An organic radical with 24 nuclei, in a field

An electron spin 1/2 has H = 600 Sᶻ + Σ A S·I (model values, MHz) with 6 × ¹H (I = 1/2, A = 12), 4 × ¹H (I = 1/2, A = 5), 1 × ¹H (I = 1/2, A = 3), 3 × ¹³C (I = 1/2, A = −10), 6 × ¹⁴N (I = 1, A = −24) and 4 × ¹³C (I = 1/2, A = −40). Bound the lowest energy E at M = Sᶻ + Σ Iᶻ = −21/2, 1/2 and 15/2.

Bounds are rounded outwards (lower ones down, upper ones up), and the pieces' minima and the coefficients in Hψ/ψ are rounded down. Gains and percentages come from the printed bounds.

A star of bonds has no sign problem, so by Perron–Frobenius each group's total spin K is maximal in the lowest state, K = (3, 2, 1/2, 3/2, 6, 2). Give each a piece A S·K + βSᶻ − μm, with m = Sᶻ + Kᶻ. These sum to H − μM if Σβ = 600 + 5μ, and then E ≥ μM + the sum of their minima. Their lower Breit–Rabi levels are −A/4 − μm − ½√(A²(K+½)² + 2Aβm + β²), or AK/2 ± β/2 − μm in the stretched states m = ±(K+½). With μ = 0, β = (416, 143, 41, 0, 0, 0) gives E ≥ −226.484 − 76.666 − 21.305 − 7.500 − 72.000 − 40.000 = −443.955 at every M.

Barta's bound is E ≥ min Hψ/ψ for any ψ > 0, with the off-diagonal elements made negative. View a group as 2K qubits with n up, and take ψ = Π zⁿ. To the diagonal energy, flip-flops add −Σ|A|z(2K − n)/2 with the electron up, and −Σ|A|n/(2z) with it down.

M = −21/2. The basis state Sᶻ = −1/2, Kᶻ = (2, −2, −1/2, −3/2, −6, −2) gives E ≤ −(600 + 12×2 − 5×2 − 3×1/2 + 10×3/2 + 24×6 + 40×2)/2 = −425.75. With μ = −5.88 the minima are:
  A = 12, β = 654.23, at m = 3/2: −3 + 8.82 − ½√(42² + 23552.28 + 654.23²) ≥ −330.831
  A = 5, β = 11.52, at m = −5/2 (stretched): 5 − 5.76 − 14.7 ≥ −15.460
  A = 3, β = −3.86, at m = −1 (stretched): 0.75 + 1.93 − 5.88 ≥ −3.200
  A = −10, β = −13.99, at m = −1: 2.5 − 5.88 − ½√(20² − 279.8 + 13.99²) ≥ −12.268
  A = −24, β = −53.24, at m = −11/2: 6 − 32.34 − ½√(156² − 14055.36 + 53.24²) ≥ −83.601
  A = −40, β = −24.06, at m = −3/2: 10 − 8.82 − ½√(100² − 2887.2 + 24.06²) ≥ −42.672
So E ≥ −330.831 − 15.460 − 3.200 − 12.268 − 83.601 − 42.672 + 61.74 = −426.292. With z = (17.6, 0.651, 0.31, 0.441, 0.654, 0.793), Hψ/ψ is at least:
  electron up, Σn = 4: −409.056 + 111.6n₁ + 4.127n₂ + 1.965n₃ − 2.795n₄ − 4.152n₅ − 4.14n₆, least at (0, 0, 0, 0, 4, 0): −425.664
  electron down, Σn = 5: −395.75 − 6.341n₁ − 6.341n₂ − 6.339n₃ − 6.338n₄ − 6.349n₅ − 5.221n₆, least at (0, 0, 0, 0, 5, 0): −427.495
So E ≥ −427.495 by Barta. Diagonalizing 292 states certifies [−426.28506, −426.28505], with ⟨Kᶻ⟩ ≈ (1.99, −2.00, −0.50, −1.50, −6.00, −2.00).

M = 1/2. The basis state Sᶻ = −1/2, Kᶻ = (3, 2, 1/2, 3/2, −4, −2) gives E ≤ −(600 + 12×3 + 5×2 + 3×1/2 − 10×3/2 + 24×4 + 40×2)/2 = −404.25. With μ = 8.7 the minima are:
  A = 12, β = 97, at m = 5/2: −3 − 21.75 − ½√(42² + 5820 + 97²) ≥ −89.929
  A = 5, β = 35, at m = 3/2: −1.25 − 13.05 − ½√(12.5² + 525 + 35²) ≥ −36.131
  A = 3, β = 13, at m = 0: −0.75 − ½√(3² + 13²) ≥ −7.421
  A = −10, β = 84, at m = 1: 2.5 − 8.7 − ½√(20² − 1680 + 84²) ≥ −44.200
  A = −24, β = 344, at m = −9/2: 6 + 39.15 − ½√(156² + 74304 + 344²) ≥ −187.754
  A = −40, β = 70.5, at m = −5/2 (stretched): −40 − 35.25 + 21.75 ≥ −53.500
So E ≥ −89.929 − 36.131 − 7.421 − 44.200 − 187.754 − 53.500 + 4.35 = −414.585. With z = (6.993, 13.86, 23.76, 8.429, 4.096, 1.83), Hψ/ψ is at least:
  electron up, Σn = 15: −892.897 + 47.958n₁ + 37.15n₂ + 37.14n₃ + 37.145n₄ + 37.152n₅ + 16.6n₆, least at (0, 4, 1, 3, 3, 4): −417.866
  electron down, Σn = 16: −395.75 − 6.859n₁ − 2.681n₂ − 1.564n₃ + 4.406n₄ + 9.07n₅ + 9.071n₆, least at (6, 4, 1, 3, 2, 0): −417.834
So E ≥ −417.866 by Barta. Diagonalizing 2704 states certifies [−409.6931, −409.6930], with ⟨Kᶻ⟩ ≈ (2.99, 2.00, 0.50, 1.47, −4.08, −1.89).

M = 15/2. The basis state Sᶻ = −1/2, Kᶻ = (3, 2, 1/2, 3/2, 3, −2) gives E ≤ −(600 + 12×3 + 5×2 + 3×1/2 − 10×3/2 − 24×3 + 40×2)/2 = −320.25. With μ = 12.6 the minima are:
  A = 12, β = 41, at m = 5/2: −3 − 31.5 − ½√(42² + 2460 + 41²) ≥ −72.922
  A = 5, β = 17, at m = 3/2: −1.25 − 18.9 − ½√(12.5² + 255 + 17²) ≥ −33.382
  A = 3, β = 11, at m = 0: −0.75 − ½√(3² + 11²) ≥ −6.451
  A = −10, β = 52, at m = 1: 2.5 − 12.6 − ½√(20² − 1040 + 52²) ≥ −32.816
  A = −24, β = 409, at m = 5/2: 6 − 31.5 − ½√(156² − 49080 + 409²) ≥ −214.271
  A = −40, β = 133, at m = −3/2: 10 + 18.9 − ½√(100² + 15960 + 133²) ≥ −75.562
So E ≥ −72.922 − 33.382 − 6.451 − 32.816 − 214.271 − 75.562 + 94.5 = −340.904. With z = (10.37, 26.28, 44.46, 14.64, 6.683, 2.042), Hψ/ψ is at least:
  electron up, Σn = 22: −1652.372 + 68.22n₁ + 68.2n₂ + 68.19n₃ + 68.2n₄ + 68.196n₅ + 20.84n₆, least at (0, 4, 1, 1, 12, 4): −341.47
  electron down, Σn = 23: −395.75 − 6.579n₁ − 2.596n₂ − 1.534n₃ + 4.658n₄ + 10.204n₅ + 10.205n₆, least at (6, 4, 1, 3, 9, 0): −341.332
So E ≥ −341.47 by Barta. Diagonalizing 1063 states certifies [−332.510, −332.509], with ⟨Kᶻ⟩ ≈ (2.98, 2.00, 0.50, 1.47, 2.47, −1.45).

Each bound's distance from the upper end of E's enclosure, relative to that end's gain below the basis state. The last two bounds optimize a log ψ that is quadratic in the n's:
M | gain | pieces | Barta | quadratic, lower | quadratic, upper
−21/2 | 0.53505 | 1.3% | 226% | −426.28507 (<0.01%) | −426.28505 (<0.01%)
1/2 | 5.443 | 90% | 150% | −411.13 (26%) | −409.6852 (0.14%)
15/2 | 12.259 | 68% | 73% | −333.50 (8.1%) | −332.495 (0.11%)